The anatomy of a DQG certificate for singlet PH₂⁺, (6e, 6o)

The model geometry, chosen for the singlet, is C2v, with these bond lengths in Å: each P–H 1.44. Angle: H1–P–H2 92°. H is the Coulomb Hamiltonian of 6 electrons in the 6 natural orbitals of a ¹A₁ CASSCF/cc-pVDZ solution, with 5 inner orbitals (3 a₁, 1 b₁, 1 b₂) kept full. This finite model is defined by its integrals in double precision, and its lower bounds say nothing about the continuum.

Orbitals (C2v labels; main atomic weights):
1 (a₁): σ(P–H); P 3s 39%, H 1s 37%
2 (b₂): σ(P–H); P 3p 49%, H 1s 48%
3 (a₁): on P; P 3p 50%, P 3s 43%
4 (b₁): P 3pπ
5 (b₂): σ*(P–H); H 1s 49%, P 3p 49%
6 (a₁): σ*(P–H); H 1s 54%, P 3p 30%

The determinant Φ with occupations |222000⟩ lies at −341.5281 hartree. E is H's lowest singlet eigenvalue, in millihartree (mEh) from there, and −E will be called the correlation energy. Which spin and symmetry blocks of the D, Q and G conditions carry the lower bound, and which squares hold its slack?

Energy bounds are rounded outwards (lower ones down, upper ones up). The gaps and percentages that follow come from the printed numbers, except the channels' shares in Φ and Ψ, which are rounded to add up to 100%.

⟨H⟩ is linear in the one- and two-electron density matrices (the moments), so its minimum under conditions that every state obeys is a lower bound, here certified in interval arithmetic. The minimizing moments are called the optimum. With annihilators a, occupations n = a†a and their total N, ⟨B†B⟩ ≥ 0 for any linear combination B of monomials aa (D), a†a† (Q) or a†a (G). For aaa (T1) or a†aa (T2), the three-electron terms cancel in ⟨B†B + BB†⟩ ≥ 0. T2′ is ⟨B†B + CC†⟩ ≥ 0, where C is of type a†aa and B adds single annihilators to it. The moments are spin-invariant, and obey the sum rules ⟨X(N − 6)⟩ = ⟨XS_z⟩ = 0 for X = 1 or a†a. So the 6 electrons form 6 singlet and 9 triplet pairs, as do the 6 holes. The singlet operators are P(p,q) = (a_p↑a_q↓ + a_q↑a_p↓)/√2, P(p,p) = a_p↑a_p↓ and C(p,q) = (a†_p↑a_q↑ + a†_p↓a_q↓)/√2, and the triplets are represented by R(p,q) = a_p↑a_q↑ and M(p,q) = a†_p↑a_q↓. Each condition thus splits into a singlet and a triplet channel, which are matrices with a row for each operator.

Full CI (56 ¹A₁ functions) gives a state Ψ with the leading weights |222000⟩ 0.938, |220200⟩ 0.034, |112011⟩ 0.0068, |202020⟩ 0.0061, |211011⟩ 0.0036, |220020⟩ 0.0026 and occupations 1.984, 1.971, 1.920, 0.071, 0.031, 0.023. Ψ proves E ≤ −57.3358 and is numerically exact, so a lower bound's gap to that is its own slack. DQG gives E ≥ −61.97 in 0.03 s, a gap of 4.6342 mEh, or 8.1% of the correlation energy.

The multipliers found write H − L = Σ w B†B, with L the bound and w ≥ 0 in mEh, up to the sum rules and the spin average. So in Φ the squares add up to −L = 61.97 mEh. These are the largest, with the leading terms of each normalized B (all such details are uncertified).
block | terms of B that annihilate Φ | its other terms | w | ⟨B†B⟩ in Φ | product
Q singlet A₁ | 0.81 P†(3,3) + 0.49 P†(1,3) + 0.20 P†(1,1) + … | 0.18 P†(4,4) + 0.06 P†(5,5) + … | 654 | 0.036 | 23.5
D singlet A₁ | 0.71 P(6,6) + 0.65 P(5,5) − 0.18 P(2,5) + … | 0.10 P(2,2) + 0.06 P(1,1) + 0.06 P(3,3) − 0.02 P(1,3) | 484 | 0.017 | 8.23
D singlet B₂ | 0.94 P(5,6) − 0.27 P(2,6) + 0.16 P(1,5) + … | −0.08 P(1,2) + 0.07 P(2,3) | 426 | 0.011 | 4.69
G singlet A₁ | 0.58 C(2,5) − 0.41 C(1,6) + 0.33 C(3,6) + … | 0.28 C(3,3) − 0.14 C(2,2) − 0.14 C(1,1) + 0.08 C(5,2) − 0.06 C(6,1) + … | 426 | 0.011 | 4.69
That is 66% of the sum.

In Ψ they add up to the gap, and the bound would be exact if every B annihilated Ψ. These are the largest there.
block | terms of B that annihilate Φ | its other terms | w | ⟨B†B⟩ in Ψ | product
G singlet B₂ | 0.62 C(5,6) − 0.50 C(2,1) − 0.37 C(6,5) + … | 0.02 C(6,2) + … | 133 | 0.0056 | 0.745
Q singlet A₁ | 0.81 P†(3,3) + 0.49 P†(1,3) + 0.20 P†(1,1) + … | 0.18 P†(4,4) + 0.06 P†(5,5) + … | 654 | 0.00066 | 0.432
G singlet A₁ | 0.66 C(1,6) + 0.38 C(1,3) + 0.31 C(4,4) + … | 0.33 C(3,3) − 0.19 C(1,1) − 0.15 C(2,2) + 0.06 C(6,1) + … | 234 | 0.0018 | 0.421
G singlet A₁ | 0.58 C(2,5) − 0.41 C(1,6) + 0.33 C(3,6) + … | 0.28 C(3,3) − 0.14 C(2,2) − 0.14 C(1,1) + 0.08 C(5,2) − 0.06 C(6,1) + … | 426 | 0.00094 | 0.400
That is 43% of the sum.

Each channel's share of those two sums, over all its squares before rounding, and the bound without it:
channel | rows | in Φ | in Ψ | E ≥ without it | factor on the gap
D singlet | 21 | 24% | 11% | −64.34 | ×1.51
D triplet | 15 | < 1% | 2% | −61.99 | ×1.00
Q singlet | 21 | 47% | 17% | −68.64 | ×2.44
Q triplet | 15 | < 1% | 1% | −62.17 | ×1.04
G singlet | 36 | 15% | 46% | −70.76 | ×2.90
G triplet | 36 | 14% | 23% | −70.99 | ×2.95

Without the G triplet, the optimum violates G, for example on orbitals 5, 6 [σ*(P–H)]. Take B₁ = a†₆↑a₅↓ and B₂ = a†₅↑a₆↓.
rounded mean of | Ψ | optimum
B₁†B₁ = n₅↓(1−n₆↑) = n₅↓ − n₅↓n₆↑ | 0.010 | 0.004
B₂†B₂ = (1−n₅↑)n₆↓ = n₆↓ − n₅↑n₆↓ | 0.006 | −0.001
B₁†B₂ = a†₅↓a₆↑a†₅↑a₆↓ = −a†₅↑a†₅↓a₆↓a₆↑ | −0.007 | −0.008
The last column's −0.001 for B₂ is already impossible, and the cross term makes it worse. For B = B₁ + B₂, ⟨B†B⟩ = 0.004 − 0.001 − 2×0.008 = −0.013, against 0.002 in Ψ.

Without the G singlet, the optimum violates G, for example on orbitals 1, 2 [σ(P–H)] and 5, 6 [σ*(P–H)]. Take B₁ = a†₆↓a₁↓, B₂ = a†₅↑a₂↑ and B₃ = a†₁↑a₆↑.
rounded mean of | Ψ | optimum
B₁†B₁ = n₁↓(1−n₆↓) = n₁↓ − n₁↓n₆↓ | 0.985 | 0.981
B₂†B₂ = n₂↑(1−n₅↑) = n₂↑ − n₂↑n₅↑ | 0.979 | 0.979
B₃†B₃ = (1−n₁↑)n₆↑ = n₆↑ − n₁↑n₆↑ | 0.005 | 0.015
B₁†B₂ = a†₁↓a₆↓a†₅↑a₂↑ = −a†₁↓a†₅↑a₆↓a₂↑ | 0.000 | 0.000
B₁†B₃ = a†₁↓a₆↓a†₁↑a₆↑ = a†₁↑a†₁↓a₆↓a₆↑ | −0.050 | −0.117
B₂†B₃ = a†₂↑a₅↑a†₁↑a₆↑ = −a†₁↑a†₂↑a₆↑a₅↑ | 0.000 | 0.108
For B = B₁ − B₂ + 7B₃, the last column gives ⟨B†B⟩ = 0.981 + 0.979 + 49×0.015 − 2×0.000 − 14×0.117 − 14×0.108 = −0.455, against 1.509 in Ψ.

Without the Q singlet, the optimum violates Q, for example on orbitals 2 [σ(P–H)], 3 [on P] and 4 [P 3pπ]. Take B₁ = a†₄↑a†₄↓, B₂ = a†₃↑a†₃↓ and B₃ = a†₂↑a†₂↓.
rounded mean of | Ψ | optimum
B₁†B₁ = (1−n₄↑)(1−n₄↓) = 1 − n₄↑ − n₄↓ + n₄↑n₄↓ | 0.964 | 0.956
B₂†B₂ = (1−n₃↑)(1−n₃↓) = 1 − n₃↑ − n₃↓ + n₃↑n₃↓ | 0.037 | 0.041
B₃†B₃ = (1−n₂↑)(1−n₂↓) = 1 − n₂↑ − n₂↓ + n₂↑n₂↓ | 0.009 | 0.009
B₁†B₂ = a₄↓a₄↑a†₃↑a†₃↓ = a†₃↑a†₃↓a₄↓a₄↑ | −0.181 | −0.194
B₁†B₃ = a₄↓a₄↑a†₂↑a†₂↓ = a†₂↑a†₂↓a₄↓a₄↑ | −0.005 | −0.026
B₂†B₃ = a₃↓a₃↑a†₂↑a†₂↓ = a†₂↑a†₂↓a₃↓a₃↑ | 0.006 | −0.006
For B = B₁ + 4B₂ + 3B₃, the last column gives ⟨B†B⟩ = 0.956 + 16×0.041 + 9×0.009 − 8×0.194 − 6×0.026 − 24×0.006 = −0.159, against 0.303 in Ψ.

Without the D singlet, the optimum violates D, for example on orbitals 3 [on P], 4 [P 3pπ] and 5 [σ*(P–H)]. Take B₁ = a₃↓a₃↑, B₂ = a₄↓a₄↑ and B₃ = a₅↓a₅↑.
rounded mean of | Ψ | optimum
B₁†B₁ = n₃↑n₃↓ | 0.957 | 0.950
B₂†B₂ = n₄↑n₄↓ | 0.036 | 0.041
B₃†B₃ = n₅↑n₅↓ | 0.010 | 0.009
B₁†B₂ = a†₃↑a†₃↓a₄↓a₄↑ | −0.181 | −0.189
B₁†B₃ = a†₃↑a†₃↓a₅↓a₅↑ | −0.050 | −0.083
B₂†B₃ = a†₄↑a†₄↓a₅↓a₅↑ | 0.010 | −0.018
For B = B₁ + 3B₂ + 3B₃, the last column gives ⟨B†B⟩ = 0.950 + 9×0.041 + 9×0.009 − 6×0.189 − 6×0.083 − 18×0.018 = −0.556, against 0.165 in Ψ.

Without the Q triplet, the optimum violates Q, for example on orbitals 1, 2 [σ(P–H)] and 5, 6 [σ*(P–H)]. Take B₁ = a†₂↑a†₅↑ and B₂ = a†₁↑a†₆↑.
rounded mean of | Ψ | optimum
B₁†B₁ = (1−n₂↑)(1−n₅↑) = 1 − n₂↑ − n₅↑ + n₂↑n₅↑ | 0.0053 | 0.0019
B₂†B₂ = (1−n₁↑)(1−n₆↑) = 1 − n₁↑ − n₆↑ + n₁↑n₆↑ | 0.0034 | 0.0013
B₁†B₂ = a₅↑a₂↑a†₁↑a†₆↑ = a†₁↑a†₆↑a₅↑a₂↑ | 0.0036 | 0.0027
In the last column the cross term's size exceeds the Cauchy–Schwarz limit √(0.0019×0.0013) = 0.0016. For B = B₁ − B₂, ⟨B†B⟩ = 0.0019 + 0.0013 − 2×0.0027 = −0.0022, against 0.0015 in Ψ.

Dropping a single symmetry block of G gives these lower bounds, and factors on the gap.
symmetry | rows | singlet | triplet
A₁ | 14 | −69.97 (×2.73) | −69.43 (×2.61)
A₂ | 4 | −61.97 (×1.00) | −61.97 (×1.00)
B₁ | 6 | −61.99 (×1.00) | −61.97 (×1.00)
B₂ | 12 | −64.06 (×1.45) | −63.42 (×1.31)

Adding three-index channels to DQG, one at a time:
added | rows | E ≥ | gap closed | seconds
T1 doublet | 70 | −58.235 | 81% | 0.07
T1 quartet | 20 | −61.38 | 13% | 0.04
T2′ doublet | 222 | −57.3591 | 99.5% | 0.2
T2′ quartet | 90 | −58.228 | 81% | 0.07
all four | 402 | −57.3589 | 99.5% | 0.2